From density inequalities to an energy bound: U¹⁰⁺

The uranium ion U¹⁰⁺ has 82 electrons and a fixed nucleus, with H = Σᵢ(−½∇ᵢ² − 92/rᵢ) + W (continuum, nonrelativistic, atomic units), where W sums 1/rᵢⱼ over 3321 pairs. A state with density ρ has kinetic energy T ≥ K∫ρ^(5/3) with K = 2.235 (Lieb–Thirring, with Frank, Hundertmark, Jex and Nam's constant), and ⟨W⟩ ≥ D(ρ) − C∫ρ^(4/3) with C = 1.68 (Lieb–Oxford), where D is the Hartree energy. Use them to bound U¹⁰⁺'s lowest energy E.

Bounds are rounded outwards (lower ones down, upper ones up). Gaps and percentages come from the printed numbers.

The Hartree–Fock determinant [Xe] 4f¹⁴ 5d¹⁰ 5f² 6s² ³H gives E ≤ −25641. It has T = 25641 against K∫ρ^(5/3) = 19081, and a repulsion 427 below its Hartree energy against the allowance C∫ρ^(4/3) = 935 (ρ spherically averaged). So Lieb–Thirring gives away 6560, or 26% of T, and Lieb–Oxford 508.

Without W, Lieb–Thirring gives E ≥ −1.471 × 92² × 82^(1/3) ≥ −54092, where the exact shells give −92²(2/2 + 8/8 + 18/18 + 32/32 + 22/50) ≥ −37581. To keep W, use D(ρ) ≥ ∫Vρ − D(σ), which drops D(ρ − σ) ≥ 0. Here σ is a sum of Gaussians of charges q and radii a, with the potential V = Σq erf(r/a)/r. Then E ≥ 82μ − D(σ) + ∫min[Kρ^(5/3) − Cρ^(4/3) − (92/r − V + μ)ρ], minimized over ρ at each point. With (q, a) = (1.9, 0.0091), (10.5, 0.044), (29.2, 0.14), (39.6, 0.42) and μ = −9.2, E ≥ −38942. That is still 1361 below the bare shells.

Instead, apply Lieb–Thirring only to a share ε of T, just to tame the concave term, and keep the rest exact. As f(ρ) = εKρ^(5/3) − Cρ^(4/3) ≥ −C²ρ/(4εK), that costs about εT + 82C²/(4εK) = 25641ε + 25.9/ε, which suggests ε ≈ 0.032. The full bound is best at ε = 0.031, which leaves 82 electrons in h = −0.4845∇² − 92/r + V − C²/(0.124K), a shift of about 10.2. Then (q, a) = (1.2, 0.0092), (5.1, 0.036), (14.9, 0.098), (34.9, 0.27), (25.4, 0.75) gives D(σ) ≤ 9624.46 (the unrounded sum of self-energies near 62.4, 288, 904, 1800, 343 and cross terms near 186, 205, 175, 45.9, 821, 737, 195, 2043, 565, 1255) and, per electron, the lower bounds 1s² −3791.82, 2s² −665.10, 2p⁶ −642.80, 3s² −177.14, 3p⁶ −166.46, 3d¹⁰ −146.65, 4s² −54.96, 4p⁶ −50.13, 4d¹⁰ −41.17, 4f¹⁴ −28.86, 5s² −23.39, 5p⁶ −21.53, 5d¹⁰ −18.32, 6s² −15.55, 6p² −14.94, so E ≥ −17236.76 − 9624.46 ≥ −26862.

A better line under f is a tangent to its convex envelope g, taken at the local value of σ: f(ρ) ≥ g(σ) + g′(σ)(ρ − σ). For ε = 0.046, g = f above ρ = (C/(2εK))³ = 545, where the determinant has about 22 electrons. Now h = −0.477∇² − 92/r + V + g′(σ), with (q, a) = (0.16, 0.0048), (1.2, 0.011), (5.2, 0.038), (15, 0.1), (34.8, 0.27), (25.1, 0.74). The tables give its terms at a few radii (adding V's parts as rounded), and then its filled levels beside the unscreened ones.

r | σ | V | g′(σ)
0.01 | 93100 | 16 + 96 + 151 + 169 + 145 + 38 = 615 | 250
0.03 | 12000 | 5 + 40 + 128 + 164 + 145 + 38 = 520 | 38.5
0.1 | 1300 | 2 + 12 + 52 + 126 + 139 + 38 = 369 | −4.04
0.3 | 102 | 0.5 + 4.0 + 17.3 + 50.0 + 102.5 + 36.3 = 210.6 | −6.86
1 | 1.79 | 0.2 + 1.2 + 5.2 + 15.0 + 34.8 + 23.7 = 80.1 | −6.86
3 | under 0.001 | 0.05 + 0.40 + 1.73 + 5.00 + 11.60 + 8.37 = 27.15 | −6.86

subshell | electrons | −92²/(1.908n²) | determinant's orbital energy | level ≥
1s | 2 | −4436 | −3722 | −3648.31
2s | 2 | −1109 | −656 | −646.41
2p | 6 | −1109 | −634 | −627.13
3s | 2 | −493 | −172 | −171.66
3p | 6 | −493 | −161 | −162.08
3d | 10 | −493 | −141 | −144.01
4s | 2 | −277 | −48.4 | −51.14
4p | 6 | −277 | −43.4 | −46.62
4d | 10 | −277 | −34.2 | −38.06
4f | 14 | −277 | −21.3 | −26.04
5s | 2 | −177 | −14.9 | −19.97
5p | 6 | −177 | −12.8 | −18.21
5d | 10 | −177 | −9.19 | −15.08
6s | 2 | −123 | −5.69 | −12.26
6p | 2 | −123 | empty | −11.68

With D(σ) ≤ 9700.34 (the unrounded sum of self-energies near 2.13, 52.2, 284, 898, 1789, 340 and cross terms near 18.1, 24.5, 27.0, 23.3, 6.12, 178, 202, 174, 45.9, 823, 749, 199, 2046, 569, 1251) and ∫[σg′(σ) − g(σ)] ≤ 341.26, E ≥ −16583.16 − 9700.34 − 341.26 ≥ −26625. Other shares, with σ refitted, give:

ε | constant shift: E ≥ | tangent: E ≥ | gain
0.01 | −28063 | −28057 | 6
0.02 | −27028 | −26968 | 60
0.09 | −28001 | −26815 | 1186
0.2 | −31654 | −27593 | 4061

Evaluating each step in the determinant splits the gap (uncertified):

step | constant, ε = 0.031 | tangent, ε = 0.046
Lieb–Oxford | 508 | 508
Lieb–Thirring on εT | 203 | 302
replacing f by a line | 491 | 161
D(ρ − σ) | 2 | 2
the rest (orbital relaxation, mesh and rounding) | 17 | 11

The pointwise, constant and tangent bounds miss the determinant by 52%, 4.8% and 3.8% of its energy. In the last, Lieb–Oxford causes 52% of the gap. The bound −26625 closes 92% of the bare shells' gap. Onsager's smearing, which needs no share of T, gives the best bound, E ≥ −26054. The pointwise, constant and tangent bounds took 1, 2 and 10 seconds, but the constant one started from the σ of Onsager's bound, which took 9.